Sums of squares for the gap of a 6-state chain with a matrix-product ground state

On an infinite chain with the states |0⟩, |1⟩, |2⟩, |3⟩, |4⟩, |5⟩, Ω has amplitudes ⋯A(s₁)A(s₂)⋯, where
A(0) = [[0,0,0], [0,0,0], [0,1,0]]
A(1) = [[0,0,0], [0,0,0], [2,0,0]]
A(2) = [[0,1,0], [0,0,1], [0,0,0]]
A(3) = [[0,0,0], [2,0,0], [0,0,0]]
A(4) = [[0,0,0], [0,1,0], [0,0,1]]
A(5) = [[0,1,0], [0,0,0], [0,0,0]]
In H = Σhᵢ, each h projects 2 adjacent sites on the kernel of their density matrix in Ω. Bound the bulk gap Δ.

All bounds are rounded outwards (lower ones down, upper ones up). The percentage width comes from the printed bounds, as does the percentage after “at least”, which is rounded down.

The entries of A(s₁)A(s₂) give the 2-site states that occur in Ω:
(1,1): 2|23⟩ + 2|53⟩
(1,2): |24⟩ + |54⟩
(1,3): |22⟩ + |52⟩
(2,1): 2|21⟩ + 2|43⟩
(2,2): |20⟩ + 2|32⟩ + 2|35⟩ + |44⟩
(2,3): |24⟩ + |42⟩
(3,1): 2|03⟩ + 2|41⟩
(3,2): |04⟩ + 2|12⟩ + 2|15⟩ + |40⟩
(3,3): |02⟩ + |44⟩
They span 9 of 36 dimensions. Products of length 2 span all 3×3 matrices and 3 sites have exactly 9 zero-energy states. So on any longer stretch those differ only by their end indices, and Ω is the infinite chain's only one. The range of h, split into the parts P that it does not mix, is the orthogonal complement, spanned by these orthogonal vectors (squared norms in brackets):
P₁: φ₁ = |00⟩ (1); φ₂ = |01⟩ (1); φ₃ = |05⟩ (1); φ₄ = |10⟩ (1); φ₅ = |11⟩ (1); φ₆ = |13⟩ (1); φ₇ = |14⟩ (1); φ₈ = |25⟩ (1); φ₉ = |30⟩ (1); φ₁₀ = |31⟩ (1); φ₁₁ = |33⟩ (1); φ₁₂ = |34⟩ (1); φ₁₃ = |45⟩ (1); φ₁₄ = |50⟩ (1); φ₁₅ = |51⟩ (1); φ₁₆ = |55⟩ (1)
P₂: φ₁₇ = |32⟩ − |35⟩ (2); φ₁₈ = |02⟩ + |20⟩ − |44⟩ (3); φ₁₉ = 4|02⟩ − 8|20⟩ + 3|32⟩ + 3|35⟩ − 4|44⟩ (114)
P₃: φ₂₀ = |03⟩ − |41⟩ (2)
P₄: φ₂₁ = |04⟩ − |40⟩ (2); φ₂₂ = |12⟩ − |15⟩ (2); φ₂₃ = 2|04⟩ − |12⟩ − |15⟩ + 2|40⟩ (10)
P₅: φ₂₄ = |21⟩ − |43⟩ (2)
P₆: φ₂₅ = |22⟩ − |52⟩ (2)
P₇: φ₂₆ = |23⟩ − |53⟩ (2)
P₈: φ₂₇ = |24⟩ − |42⟩ − |54⟩ (3)

The transfer map E(X) = ΣA(s)XA(s)ᵀ is [[0,2,0], [4,1,1], [4,1,1]] on X₁₁,X₂₂,X₃₃, [[0,1], [0,1]] on X₁₂,X₂₃ (likewise transposed) and 0 on X₁₃ (likewise transposed). From (x + 2)x⁵(x − 1)²(x − 4) = 0 its top eigenvalue is λ = 4, with left eigenvector L = diag(4, 3, 1) and right R = diag(1, 2, 2). The next in modulus is −2, so the correlation length is 1.44.

Upper bound. Superpose, with phases zˣ = e^(ikx), the states in which site x has B in place of A, where B(0) = e₂₁ + 2e₃₂, B(1) = 0, B(2) = 4e₁₂, B(3) = 0, B(4) = e₂₂, B(5) = 4e₁₂ in matrix units eᵢⱼ. A term of H feels only the copies with B under it, and each φ with N ≠ 0 contributes:
φ | N = ⟨φ|BA + zAB⟩ | tr(N†LNR)/‖φ‖²
φ₁ | ze₃₁ | 1
φ₃ | e₂₂ | 6
φ₁₄ | ze₁₁ | 4
φ₁₈ | ze₁₁ + ze₂₂ + 2e₃₃ | 6
φ₁₉ | −8ze₁₁ + 28ze₂₂ + 8e₃₃ | 848/19
φ₂₀ | 4e₃₁ | 8
φ₂₁ | −ze₂₁ + (2−z)e₃₂ | 13/2 − 4 cos k
φ₂₃ | 2ze₂₁ + (4−10z)e₃₂ | 122/5 − 16 cos k
φ₂₄ | −2e₂₁ | 6
φ₂₇ | −e₂₃ | 2
The sum 20621/190 − 20 cos k, over λ²tr(LR) = 192, is the energy per site: 0.6694 at k = π. Less their component 37/24 along Ω, copies 0,1,2,3 sites apart overlap by 1907/576, −1147/576, 0.996, −0.498, and the Fourier sum of all overlaps is the squared norm per site, 2165/192. So Δ ≤ 0.0594. The single mode Σₓe^(ikx)(Oₓ − ⟨O⟩)Ω with O = |3⟩⟨3| and k = π gives 74/513. Optimizing B on 1, 2 sites (45, 270 parameters, 0.3 s) gives Δ ≤ 0.0572, 0.0494 at k = π.

Lower bounds. Let εₘ be the least nonzero level of m consecutive terms with open ends. Terms more than 1 apart commute, so their products are ≥ 0, and ‖h‖ ≤ 1. Squaring the block and adding its translates, as Knabe did, then gives Δ ≥ (mεₘ − 1)/(m − 1), which no length below makes positive. More flexibly, a semidefinite program makes Σᵢⱼhᵢhⱼ/(m − |i − j|) − γΣhᵢ/m + Y⊗1 − 1⊗Y ≥ 0 on the block, where Y acts on the excited states of m − 1 terms, within each class of strings that they connect. Over all translates Y cancels and only distant products are missing, so H² ≥ γH and Δ ≥ γ.
m | largest matrix | εₘ ≥ | unknowns in Y | γ | seconds
2 | 21 | 0.0896 | 33 | fails (≈ −0.25) | 0.1
3 | 101 | 0.0801 | 867 | 0.0384 | 3

What mattered at m = 3. Each version of that inequality is limited by a worst block state (uncertified), whose products at distance 0, 1, … add up to about the best γ, in units of its energy. With Y = 0 it has 19, 52, 29% of its energy on successive terms, whereas Y forces equal shares.
version | % of its energy in the leading parts of h | products by distance | γ
Y = 0 | P₂: 44, P₄: 41, P₈: 6, P₁: 5, the rest: 4 | 1.000, −1.390, 0.052 | none
no products beyond distance 1 | P₄: 59, P₂: 27, P₈: 6, P₃: 3, the rest: 5 | 1.000, −1.098 | none
full | P₄: 45, P₂: 38, P₃: 5, P₅: 4, the rest: 8 | 1.0000, −1.0356, 0.0740 | 0.0384
The best trial state puts 3, 40, 6, 42, 4, 1, 1, 3% of its energy in P₁, P₂, P₃, P₄, P₅, P₆, P₇, P₈.

So 0.0384 ≤ Δ ≤ 0.0494, a width of 22% of the upper bound. The level ε₃ exceeds Δ by at least 62%. A ring of 5 sites has gap 0.0814 (uncertified), but these bounds are for the infinite chain.